Stability against breakup of charges (−1, −1, +2, +1, −1) of masses (2, 2, 1, 1, 1)

Five point charges move in continuous three-dimensional space, with H = Σ pᵢ²/2mᵢ + Σᵢ<ⱼ qᵢqⱼ/rᵢⱼ and ħ = 1. Particles 1 to 5 have charges −1, −1, +2, +1, −1 and masses 2, 2, 1, 1, 1. E is the bottom of the spectrum, at zero total momentum, with identical particles symmetric in space. Labels such as 13 name groups of particles. Is there a bound state, and by how much?

All bounds are rounded outwards (lower ones down, upper ones up), with T and the required −V rounded up. Percentages come from the printed numbers and, except the first trial function's, are rounded down.

By the HVZ theorem the continuum starts at the lowest breakup into two fragments. A trial energy proves binding only against lower bounds on those. A fragment with no attraction counts as 0, and a pair with attraction −g/r and ν = 1/mᵢ + 1/mⱼ has −g²/(2ν). Triples are bounded below by a verified local energy (Barta) or by their pairs, and quadruples by a splitting into triples. Upper bounds come from Gaussians or from their own breakups. Rounded outwards:
13, 23: g = 2, ν = 1.5, energy [−1.33334, −1.33333]
14, 24: g = 1, ν = 1.5, energy [−0.33334, −0.33333]
35: g = 2, ν = 2, energy −1
45: g = 1, ν = 2, energy −0.25
123: [−2.01798, −2.01506], at least 51% below its pair 13
124: [−0.35441, −0.35268], at least 5.8% below its pair 14
134, 234: [−1.33515, −1.33333], not shown to be below its pair 13
135, 235: [−1.76323, −1.75645], at least 31% below its pair 13
145, 245: [−0.33396, −0.33333], not shown to be below its pair 14
345: [−1.00136, −1.00000], not shown to be below its pair 35
1234: [−2.08684, −2.01506]
1235: [−2.09862, −2.01506]
1245: [−0.46261, −0.35268]
1345, 2345: [−1.81270, −1.75645]

The breakups, up to symmetry, are:
fragments | their charges | energy
123 + 45 | 0, 0 | [−2.26798, −2.26506]
135 + 24 | 0, 0 | [−2.09657, −2.08978]
1235 + 4 | −1, +1 | [−2.09862, −2.01506]
1234 + 5 | +1, −1 | [−2.08684, −2.01506]
1345 + 2 | +1, −1 | [−1.81270, −1.75645]
145 + 23 | −1, +1 | [−1.66730, −1.66666]
124 + 35 | −1, +1 | [−1.35441, −1.35268]
134 + 25 | +2, −2 | [−1.33515, −1.33333]
345 + 12 | +2, −2 | [−1.00136, −1.00000]
1245 + 3 | −2, +2 | [−0.46261, −0.35268]
125 + 34 | −3, +3 | 0
The lowest is 123 + 45.

A first trial function is exp(−Σ aᵢⱼrᵢⱼ²), with a₁₃ = a₂₃ = 0.34, a₁₄ = a₂₄ = 8.5×10⁻⁴, a₃₅ = 0.0019, a₄₅ = 0.070 and the rest zero. Its kinetic energy is (3/2)Σaν ≈ (3/2)(2 × 0.34 × 1.5 + 2 × 8.5×10⁻⁴ × 1.5 + 0.0019 × 2 + 0.070 × 2) ≈ 1.750. Each ⟨1/r⟩ is √(8/(πΩ)), where Ω is the pair's resistance in a network of conductances aᵢⱼ: Ω₁₂ = 5.868, Ω₁₃ = Ω₂₃ = 2.936, Ω₁₄ = Ω₂₄ = 283.6, Ω₁₅ = Ω₂₅ = 282.8, Ω₃₄ = 282.0, Ω₃₅ = 281.2, Ω₄₅ = 14.11. The potential energy is 0.6588 − 4 × 0.9313 − 2 × 0.09476 + 2 × 0.09489 + 2 × 0.09503 − 2 × 0.09516 − 0.4248 ≈ −3.491. The total, about −1.741, is 23% short of −2.26798.

Sums of such Gaussians, symmetrized and with every aᵢⱼ locally optimized as a random search adds terms, under a growing cap on their widths, give in ball arithmetic the upper bounds U. Margins are relative, and rounded down.
Gaussians | U | margin below −2.26798 | below −2.26506 (no proof) | seconds
1 | −1.990 | −12.3% | −12.2% | 0.08
4 | −2.224 | −1.94% | −1.82% | 0.3
12 | −2.259 | −0.396% | −0.268% | 1.0
35 | −2.26464 | −0.148% | −0.0186% | 2.3
100 | −2.26503 | −0.131% | −0.00133% | 6.5
300 | −2.28798 | 0.881% | 1.01% | 32

U first passes −2.26798 with 300 Gaussians. The system is bound, by at least 0.0200. A separate splitting of H into triples gives E ≥ −2.7414, so the binding energy is at most 0.477.

In the last trial state (⟨1/r⟩ is rounded so as to raise the energy, and ⟨r⟩ is uncertified):
pairs | qᵢqⱼ | ⟨1/r⟩ | ⟨r⟩ | ⟨r⟩ of the pair alone
12 | +1 | 0.71149 | 1.84 | –
13, 23 | −2 | 1.1258 | 1.40 | 1.13
14, 24 | −1 | 0.41103 | 3.65 | 2.25
15, 25 | +1 | 0.39794 | 3.59 | –
34 | +2 | 0.36014 | 3.76 | –
35 | −2 | 0.49848 | 3.39 | 1.50
45 | −1 | 0.48128 | 3.02 | 3.00
Its potential energy is thus V ≤ −4.5758, and its kinetic energy is found to be T ≤ 0.71817/m₁ + 0.71817/m₂ + 1.1940/m₃ + 0.17047/m₄ + 0.20540/m₅. For other masses the same state, best dilated, gives E ≤ −V²/(4T). That proves binding if it's below each breakup whose fragments don't have opposite charges, since a 1/r tail binds any that do. For a fragment of three or more, lighter particles keep the lower bound, and ones f times as heavy at worst multiply it by f. For example:
change | T | E ≤ | those breakups ≥ | verdict
m₁ × 0.8 | 2.3779 | −2.2013 | −2.2680 (123 + 45) | undecided
m₁ × 1.25 | 2.2163 | −2.3618 | −2.7725 (123 + 45) | undecided
m₃ × 0.8 | 2.5866 | −2.0236 | −2.2680 (123 + 45) | undecided
m₃ × 1.25 | 2.0493 | −2.5542 | −2.7725 (123 + 45) | undecided
m₄ × 0.8 | 2.3307 | −2.2458 | −2.2403 (123 + 45) | bound
m₄ × 1.25 | 2.2540 | −2.3223 | −2.2958 (123 + 45) | bound
m₅ × 0.8 | 2.3394 | −2.2375 | −2.2403 (123 + 45) | undecided
m₅ × 1.25 | 2.2470 | −2.3295 | −2.5374 (135 + 24) | undecided
m₁ and m₂ × 0.8 | 2.4676 | −2.1212 | −2.2680 (123 + 45) | undecided
m₁ and m₂ × 1.25 | 2.1445 | −2.4408 | −2.7725 (123 + 45) | undecided
At the original masses it's enough that −V ≥ 4.5561 > √(4 × 2.2881 × 2.26798). The repulsions add up to at most 2.228 and can only raise thresholds, so they could all be 0.88% stronger.